Cluster expansion of a lattice gas on the three-layer fcc(111) film: how to share the energy among clusters

The infinite three-layer fcc(111) film consists of the integer points (x, y, z) with x − y ≡ z mod 3 and z = 0, 2 (type A) or 1 (type B), with metric R² = x² + xy + y² + 2z². Each site has an occupation n = 0 or 1, and H = Σ V nᵢnⱼ + Σ W nᵢnⱼnₖ − Σ μ nᵢ, counting each pair once, with couplings labelled by symmetry class. W acts on every image of the equilateral triangle (0,0,0), (1,1,0), (1,0,1) (2 per site).

class | R² | example | pairs per site
1 | 3 | (0,0,0) to (1,1,0), A–A | 2
1′ | 3 | (0,0,0) to (1,0,1), A–B | 2
1″ | 3 | (1,0,1) to (0,2,1), B–B | 1

Bound the ground-state energy per site, E₀, for (V₁, V₁′, V₁″, W, μ) = (3, 1, 1, −1, 4), (12, 5, 13, −3, 43) and (8, 8, 9, −2, 17).

With spatial averages θ = ⟨n⟩, P = ⟨nᵢnⱼ⟩ and T = ⟨nᵢnⱼnₖ⟩, the energy per site is E = 2V₁P₁ + 2V₁′P₁′ + V₁″P₁″ + 2WT − (2/3)μθ_A − (1/3)μθ_B. If a cluster's energy ε averages to E over its symmetry images, then E₀ ≥ min ε. Equal shares divide each coefficient by the number of such terms in the cluster. Optimized shares, from a linear program, move weight between terms that are congruent under the lattice's symmetries. Consistent marginals also allow differences of congruent products that are not in H, which average to zero too. Every bound is checked exactly on all states. The clusters need not be nested, and a site's letter also stands for its value.

sites | cluster | terms in θ_A, θ_B, P₁, P₁′, P₁″, T | states up to symmetry
6 | a (0,0,0), b (1,1,0), c (−1,2,0), d (1,0,1), e (−1,1,1), f (0,2,1) | 3, 3, 3, 6, 3, 3 | 20
7 | a (0,0,0), b (1,1,0), c (−1,2,0), d (1,0,1), e (−1,1,1), f (0,2,1), g (0,1,2) | 4, 3, 3, 9, 3, 3 | 40
8 | a (0,0,0), b (1,1,0), c (−1,2,0), d (1,0,1), e (0,2,1), f (2,0,2), g (0,1,2), k (1,2,2) | 6, 2, 6, 8, 1, 4 | 84
10 | a (2,−1,0), b (0,0,0), c (−2,1,0), d (1,1,0), e (−1,2,0), f (0,3,0), g (1,0,1), k (−1,1,1), l (0,2,1), m (0,1,2) | 7, 3, 9, 12, 3, 9 | 240
13 | a (2,−1,0), b (0,0,0), c (1,1,0), d (2,−2,1), e (0,−1,1), f (3,−1,1), g (1,0,1), k (−1,1,1), l (2,1,1), m (0,2,1), o (1,−1,2), p (2,0,2), r (0,1,2) | 6, 7, 6, 18, 12, 6 | 828

The 7-site cluster can be checked by hand. The table below lists its states up to symmetry, with their sums of the terms in θ_A, θ_B, P₁, P₁′, P₁″, T, and their energies.
For (3, 1, 1, −1, 4), equal shares for (θ_A, θ_B, P₁, P₁′, P₁″, T) are (−2/3, −4/9, 2, 2/9, 1/3, −2/3), which gives ε₁ ≥ −14/9. Adding (2/9)g − (2/27)(a + b + c) + (2/9)(dg + eg + fg) − (1/9)(ad + ae + bd + bf + ce + cf), which averages to 0, gives ε₁′ ≥ −32/27.
For (12, 5, 13, −3, 43), equal shares are (−43/6, −43/9, 8, 10/9, 13/3, −2), which gives ε₂ ≥ −18. Adding (15/2)g − (5/2)(a + b + c) − (13/9)(dg + eg + fg) + (13/18)(ad + ae + bd + bf + ce + cf), which averages to 0, gives ε₂′ ≥ −130/9.
For (8, 8, 9, −2, 17), equal shares are (−17/6, −17/9, 16/3, 16/9, 3, −4/3), which gives ε₃ ≥ −52/9. Adding (17/18)g − (17/54)(a + b + c) + (1/9)(dg + eg + fg) − (1/18)(ad + ae + bd + bf + ce + cf), which averages to 0, gives ε₃′ ≥ −136/27.

abcdefg | sums of its terms | 9ε₁ | 27ε₁′ | 18ε₂ | 18ε₂′ | 18ε₃ | 54ε₃′
0000000 | 0, 0, 0, 0, 0, 0 | 0 | 0 | 0 | 0 | 0 | 0
0000001 | 1, 0, 0, 0, 0, 0 | −6 | −12 | −129 | 6 | −51 | −102
0000010 | 0, 1, 0, 0, 0, 0 | −4 | −12 | −86 | −86 | −34 | −102
0000011 | 1, 1, 0, 1, 0, 0 | −8 | −12 | −195 | −86 | −53 | −102
0000110 | 0, 2, 0, 0, 1, 0 | −5 | −15 | −94 | −94 | −14 | −42
0000111 | 1, 2, 0, 2, 1, 0 | −7 | −3 | −183 | −100 | −1 | 60
0001110 | 0, 3, 0, 0, 3, 0 | −3 | −9 | −24 | −24 | 60 | 180
0001111 | 1, 3, 0, 3, 3, 0 | −3 | 15 | −93 | −36 | 105 | 384
0010000 | 1, 0, 0, 0, 0, 0 | −6 | −20 | −129 | −174 | −51 | −170
0010001 | 2, 0, 0, 0, 0, 0 | −12 | −32 | −258 | −168 | −102 | −272
0010010 | 1, 1, 0, 1, 0, 0 | −8 | −29 | −195 | −227 | −53 | −179
0010011 | 2, 1, 0, 2, 0, 0 | −12 | −29 | −304 | −227 | −72 | −179
0010110 | 1, 2, 0, 2, 1, 0 | −7 | −29 | −183 | −202 | −1 | −26
0010111 | 2, 2, 0, 4, 1, 0 | −9 | −17 | −272 | −208 | 12 | 76
0011000 | 1, 1, 0, 0, 0, 0 | −10 | −32 | −215 | −260 | −85 | −272
0011001 | 2, 1, 0, 1, 0, 0 | −14 | −32 | −324 | −260 | −104 | −272
0011010 | 1, 2, 0, 1, 1, 0 | −9 | −32 | −203 | −235 | −33 | −119
0011011 | 2, 2, 0, 3, 1, 0 | −11 | −20 | −292 | −241 | −20 | −17
0011110 | 1, 3, 0, 2, 3, 0 | −5 | −23 | −113 | −132 | 73 | 196
0011111 | 2, 3, 0, 5, 3, 0 | −5 | 1 | −182 | −144 | 118 | 400
0110000 | 2, 0, 1, 0, 0, 0 | 6 | 14 | −114 | −204 | −6 | −52
0110001 | 3, 0, 1, 0, 0, 0 | 0 | 2 | −243 | −198 | −57 | −154
0110010 | 2, 1, 1, 2, 0, 1 | 0 | −10 | −196 | −260 | 0 | −40
0110011 | 3, 1, 1, 3, 0, 1 | −4 | −10 | −305 | −260 | −19 | −40
0110100 | 2, 1, 1, 1, 0, 0 | 4 | 5 | −180 | −257 | −8 | −61
0110101 | 3, 1, 1, 2, 0, 0 | 0 | 5 | −289 | −257 | −27 | −61
0110110 | 2, 2, 1, 3, 1, 1 | 1 | −10 | −184 | −235 | 52 | 113
0110111 | 3, 2, 1, 5, 1, 1 | −1 | 2 | −273 | −241 | 65 | 215
0111100 | 2, 2, 1, 2, 1, 0 | 5 | 5 | −168 | −232 | 44 | 92
0111101 | 3, 2, 1, 4, 1, 0 | 3 | 17 | −257 | −238 | 57 | 194
0111110 | 2, 3, 1, 4, 3, 1 | 5 | −1 | −94 | −132 | 158 | 428
0111111 | 3, 3, 1, 7, 3, 1 | 5 | 23 | −163 | −144 | 203 | 632
1110000 | 3, 0, 3, 0, 0, 0 | 36 | 102 | 45 | −90 | 135 | 354
1110001 | 4, 0, 3, 0, 0, 0 | 30 | 90 | −84 | −84 | 84 | 252
1110010 | 3, 1, 3, 2, 0, 1 | 30 | 78 | −37 | −146 | 141 | 366
1110011 | 4, 1, 3, 3, 0, 1 | 26 | 78 | −146 | −146 | 122 | 366
1110110 | 3, 2, 3, 4, 1, 2 | 27 | 63 | −41 | −124 | 201 | 540
1110111 | 4, 2, 3, 6, 1, 2 | 25 | 75 | −130 | −130 | 214 | 642
1111110 | 3, 3, 3, 6, 3, 3 | 27 | 57 | 33 | −24 | 315 | 876
1111111 | 4, 3, 3, 9, 3, 3 | 27 | 81 | −36 | −36 | 360 | 1080

For (3, 1, 1, −1, 4), take particles only where y ≡ 0 mod 3 (9-site cell). Its moments (θ_A, θ_B, P₁, P₁′, P₁″, T) are (1/3, 1/3, 0, 1/9, 0, 0), so E₀ ≤ −10/9. The table gives a lowest state of each cluster under equal shares, and its lower bounds. Gaps, in brackets, are relative to the ordering energy (a uniformly random configuration’s energy minus this one’s), 10/9. An entry “same” repeats the bound to its left.

sites | lowest state | equal | optimized | marginals
6 | 001100 | −4/3 (20%) | same | same
7 | 0011001 | −14/9 (40%) | −32/27 (6.7%) | same
8 | 00110001 | −14/9 (40%) | −4/3 (20%) | −34/27 (13%)
10 | 1010010011 | −103/63 (47%) | −10/9 | same
13 | 0011100100010 | −163/126 (16%) | −10/9 | same

So E₀ = −10/9. On 7 sites equal shares pick 0011001, which, averaged over the cluster's symmetries, gives ⟨ad⟩ = 0 but ⟨dg⟩ = 1/3, although these are congruent. On 8 sites optimized shares still allow 00110001 (2/3) and 01000010 (1/3), which give ⟨bg⟩ = 1/3 but ⟨ag⟩ = 0.

For (12, 5, 13, −3, 43), take vacancies only where 3x + z ≡ 0, 4, 5, 7 mod 9 (9-site cell). Its moments are (2/3, 1/3, 1/3, 2/9, 0, 1/9), so E₀ ≤ −43/3. Gaps, in brackets, are relative to the ordering energy, −21/2 + 43/3 = 23/6.

sites | lowest state | equal | optimized | marginals
6 | 011001 | −131/9 (5.8%) | same | same
7 | 0011001 | −18 (96%) | −130/9 (2.9%) | same
8 | 00110001 | −301/18 (62%) | −16 (43%) | −287/18 (42%)
10 | 1010010011 | −1228/63 (135%) | −43/3 | same
13 | 0110110001011 | −947/63 (18%) | −43/3 | same

So E₀ = −43/3. On 7 sites equal shares pick 0011001, which gives ⟨a⟩ = 1/3 but ⟨g⟩ = 1. On 8 sites optimized shares still allow 00110110 (2/3) and 01001101 (1/3), which give ⟨abe⟩ = 0 but ⟨acd⟩ = 1/12.

For (8, 8, 9, −2, 17), take particles only at (0,0,0), (0,2,1), (2,0,2), with periods (2,2,0), (−2,4,0) (12-site cell). Its moments are (1/4, 1/4, 0, 0, 0, 0), so E₀ ≤ −17/4. Gaps, in brackets, are relative to the ordering energy, 5/4 + 17/4 = 11/2.

sites | lowest state | equal | optimized | marginals
6 | 001100 | −17/3 (26%) | same | same
7 | 0011001 | −52/9 (28%) | −136/27 (14%) | same
8 | 00110001 | −119/18 (43%) | −17/3 (26%) | −136/27 (14%)
10 | 1010010001 | −136/21 (40%) | −17/4 | same
13 | 0010010100100 | −340/63 (21%) | −17/4 | same

So E₀ = −17/4.

The linear programs for the two largest clusters took 0.1 s on 10 sites and 0.3 s on 13 sites.